A particle in a floor plan of nine rectangles

· A B C ·
· D E F G
H I · · ·

The columns are 4, 2, 2, 1 and 1 wide, and the rows, from the top, 1, 4 and 2 high. Bound the lowest eigenvalue λ of the continuum −∇² in the lettered region, with ψ = 0 on its walls. Then bound the probabilities of some well-occupied rectangles.

Bounds, including those on probabilities, are rounded outwards (lower ones down, upper ones up). Gaps and the probabilities' ranges come from the printed bounds.

Enlarging the region lowers λ, so the enclosing 10×7 box gives λ ≥ π²(1/100 + 1/49) ≥ 0.3001. Rounding it into a disc of the same area 41 also lowers it (Faber–Krahn), so λ ≥ 2.4048²π/41 ≥ 0.4431. Along a wall-to-wall chord of length ℓ, the kinetic energy is at least π²/ℓ² per unit probability. Summed over the axis-parallel chords through a point, 1/ℓ² is 1/49 + 1/36 = 85/1764 in D and I; 1/49 + 1/25 = 74/1225 in A; 1/36 + 1/25 = 61/900 in E and F; 1/25 + 1/25 = 2/25 in B and C; 1/36 + 1/16 = 13/144 in G; 1/36 + 1/4 = 5/18 in H. So λ ≥ 85π²/1764 ≥ 0.4755.

The inscribed 5×5 rectangle ABCDEF gives λ ≤ 2π²/25 ≤ 0.7896. A better trial state mixes the normalized ground states of three rectangles, each extended by zero: u₁ on ABCDEF (5×5, level 0.7896), u₂ on DEFG (6×4, level 0.8911) and u₃ on ADI (2×7, level 2.669). Where they overlap, (∫uᵢuⱼ, ∫∇uᵢ·∇uⱼ) is (0.884, 0.592) for u₁u₂; (0.391, 0.234) for u₁u₃; (0.311, 0.148) for u₂u₃. These are rounded to the safe side, and ψ = 10u₁ + 5u₂ + u₃ has ∫ψ² ≥ 225.33 and ∫|∇ψ|² ≤ 169.2665, so λ ≤ 0.7512.

Hersch's method gives each shared edge its own number p, and adds p∫ψ² over that edge to the energy on one side and −p∫ψ² on the other, which changes nothing in total. Each rectangle then separates into intervals with these Robin coefficients at their ends (∞ at walls), and λ is at least the lowest rectangle's level. The table gives each interval's two coefficients and its ground state, with rounded constants and coordinates measured within the rectangle, and adds up the exact levels, each rounded down.

rectangle | x ends: ground state | y ends: ground state | level ≥
A | (∞, −0.39): sin(0.397x) | (−0.82, ∞): sin(0.722(1−y)) | 0.157 + 0.520 = 0.677
B | (0.39, 0.49): cos(0.617x − 0.56) | (−0.9, ∞): sin(0.542(1−y)) | 0.380 + 0.294 = 0.674
C | (−0.49, ∞): sin(1.18(1−x)) | (−1.23, ∞): sinh(0.850(1−y)) | 1.382 − 0.723 = 0.659
D | (∞, −0.21): sin(0.623x) | (0.94, 0.82): sin(0.518y + 0.50) | 0.387 + 0.268 = 0.655
E | (0.21, 0.36): cos(0.506x − 0.39) | (∞, 0.9): sin(0.632y) | 0.255 + 0.399 = 0.654
F | (−0.36, 0.98): sin(0.470(1−x) + 0.45) | (∞, 1.23): sin(0.662y) | 0.220 + 0.438 = 0.658
G | (−0.98, ∞): sin(0.244(1−x)) | (∞, ∞): sin(πy/4) | 0.059 + 0.616 = 0.675
H | (∞, −1.34): sinh(1.34x) | (∞, ∞): sin(πy/2) | −1.796 + 2.467 = 0.671
I | (1.34, ∞): sin(1.20(2−x)) | (∞, −0.94): sinh(0.888y) | 1.451 − 0.788 = 0.663

Hence λ ≥ 0.654, set by E. Subdividing tightens this. Each row below uses the optimal p on its grid for the lower bound, and Rayleigh–Ritz with piecewise biquadratic functions for the upper one. Graded parts grow as 1:3:5:… from both ends.

parts per side | numbers p | functions | lower | upper | gap/upper | time
1 | 10 | 21 | 0.657 | 0.689 | 4.6% | 10 ms
2 equal | 56 | 113 | 0.666 | 0.683 | 2.5% | 20 ms
4 equal | 256 | 513 | 0.6727 | 0.6800 | 1.1% | 0.4 s
8 equal | 1088 | 2177 | 0.6759 | 0.6793 | 0.50% | 0.2 s
8 graded | 1088 | 2177 | 0.6774 | 0.6790 | 0.24% | 0.2 s
16 graded | 4480 | 8961 | 0.67841 | 0.67885 | 0.065% | 0.9 s

The certificate's 0.654 closes 88% of the gap between the chords' 0.4755 and the upper bound 0.67885.

Add a potential ±v where the ground state has probability P. As a trial state it gives λ(±v) ≤ λ ± vP, so with λ ≤ 0.67885, Hersch's lower bounds on λ(+v) and λ(−v) confine P.

place | v | λ(+v) ≥ | λ(−v) ≥ | proved range of P | best trial state
E | 0.1 | 0.73579 | 0.61887 | 56.9% to 60.0% | 58.5%
D | 0.1 | 0.69887 | 0.65500 | 20.0% to 23.9% | 21.9%
F | 0.1 | 0.69097 | 0.66409 | 12.1% to 14.8% | 13.4%